First stop band for sound in a laminate of four layers

Longitudinal waves cross an infinite laminate of period 1, obeying −(p u′)′ = λ w u with λ = (2πν)². Its layers have thicknesses d = 0.4, 0.1, 0.1 and 0.4, moduli p = 2, 50, 1 and 1, and densities w = 1, 5, 1 and 2. Bound the frequencies ν₁ and ν₂ at the edges of the first gap.

Bounds are rounded outwards (lower ones down, upper ones up). Percentages come from the printed numbers, and those after “at least” are rounded down.

The edges are the two lowest antiperiodic eigenvalues λⱼ = 1/xⱼ, and by Hadamard's theorem the period's transfer matrix has (2 + tr T)/4 = Π(1 − λxⱼ). A layer with r = d/p, m = wd and φ² = λrm multiplies (u, pu′) by [[cos φ, r sin φ/φ], [−λm sin φ/φ, cos φ]]. The running product T is a power series with exact rational coefficients, shown here cut short and rounded:

through layer | r | m | T₁₁ | T₁₂ | T₂₁ | T₂₂
1 | 0.2 | 0.4 | 1 − 0.04λ + 0.00026667λ² | 0.2 − 0.0026667λ | −0.4λ + 0.0053333λ² | 1 − 0.04λ + 0.00026667λ²
2 | 0.002 | 0.5 | 1 − 0.0413λ + 0.00029751λ² | 0.202 − 0.002847λ | −0.9λ + 0.025617λ² | 1 − 0.1405λ + 0.0016367λ²
3 | 0.1 | 0.1 | 1 − 0.1363λ + 0.0032198λ² | 0.302 − 0.018074λ | −λ + 0.034413λ² | 1 − 0.1657λ + 0.0026617λ²
4 | 0.4 | 0.8 | 1 − 0.6963λ + 0.064393λ² | 0.702 − 0.154007λ | −1.8λ + 0.34612λ² | 1 − 0.5673λ + 0.060785λ²

The full, unrounded product has
(2 + tr T)/4 ≈ 1 − 0.3159 λ + 0.0312945 λ² − 0.00117921 λ³ + 2.29340×10⁻⁵ λ⁴ − 2.70100×10⁻⁷ λ⁵ + …

The xⱼ are the Green's operator's eigenvalues, all positive, and Newton's identities give its traces sₙ = Σ xⱼⁿ:
s₁ = Σr Σm/4 = 0.702×1.8/4 = 0.3159
s₂ ≈ 0.3159 s₁ − 0.0312945 × 2 ≈ 0.0372038
s₃ ≈ 0.3159 s₂ − 0.0312945 s₁ + 0.00117921 × 3 ≈ 0.00540438
s₄ ≈ 0.3159 s₃ − 0.0312945 s₂ + 0.00117921 s₁ − 2.29340×10⁻⁵ × 4 ≈ 0.000823746
s₅ ≈ 0.3159 s₄ − 0.0312945 s₃ + 0.00117921 s₂ − 2.29340×10⁻⁵ s₁ + 2.70100×10⁻⁷ × 5 ≈ 0.000129071

Since x₁ ≤ s₁, ν₁ ≥ 0.283 (Lyapunov, Krein). The ratio sₙ/sₙ₋₁ bounds x₁ from below, being a weighted mean of the xⱼ. Likewise the roots of (s₃ − xs₂)(s₅ − xs₄) = (s₄ − xs₃)² are Ritz values, and bound x₁ and x₂ from below. From these s₂ to s₅, x² − 0.24326x + 0.013196 ≈ 0, so x₁ ≥ 0.16160 and x₂ ≥ 0.0816. Each leaves less of s₅ for the other: x₁⁵ + x₂⁵ ≤ s₅, with x₂ ≤ x₁, gives x₁ ≤ 0.16585 and x₂ ≤ 0.114. The exact traces confirm all four. Without rounding, in terms of ν = 1/(2π√x), and ending at other traces, against a true gap of about 0.11366 (uncertified, from the roots of 2 + tr T):

last trace | ν₁ | ν₂ | share of the gap proved
1 | ≥ 0.283 | ≥ 0.400 | none
2 | [0.362, 0.464] | ≥ 0.430 | none
3 | [0.379, 0.418] | ≥ 0.436 | 15.8%
4 | [0.386, 0.406] | [0.446, 0.937] | 35.2%
5 | [0.3908, 0.3960] | [0.472, 0.557] | 66.9%
6 | [0.39243, 0.39305] | [0.497, 0.514] | 91.5%
7 | [0.392646, 0.392707] | [0.5046, 0.5075] | 98.4%
8 | [0.3926675, 0.3926735] | [0.50605, 0.50651] | 99.8%
9 | [0.3926696, 0.3926702] | [0.506282, 0.506357] | 99.96%

Nine traces take 45 ms and forbid 0.3926702 < ν < 0.506282, a band 25% as wide as its central frequency. By their upper bounds, the two edges supply at least 52% and 31% of s₁, and 82% and 17% of s₃. The travel time is Σ√(rm) ≈ 0.283 + 0.0316 + 0.100 + 0.566, so Bragg's condition gives ν ≈ 0.510, above the gap.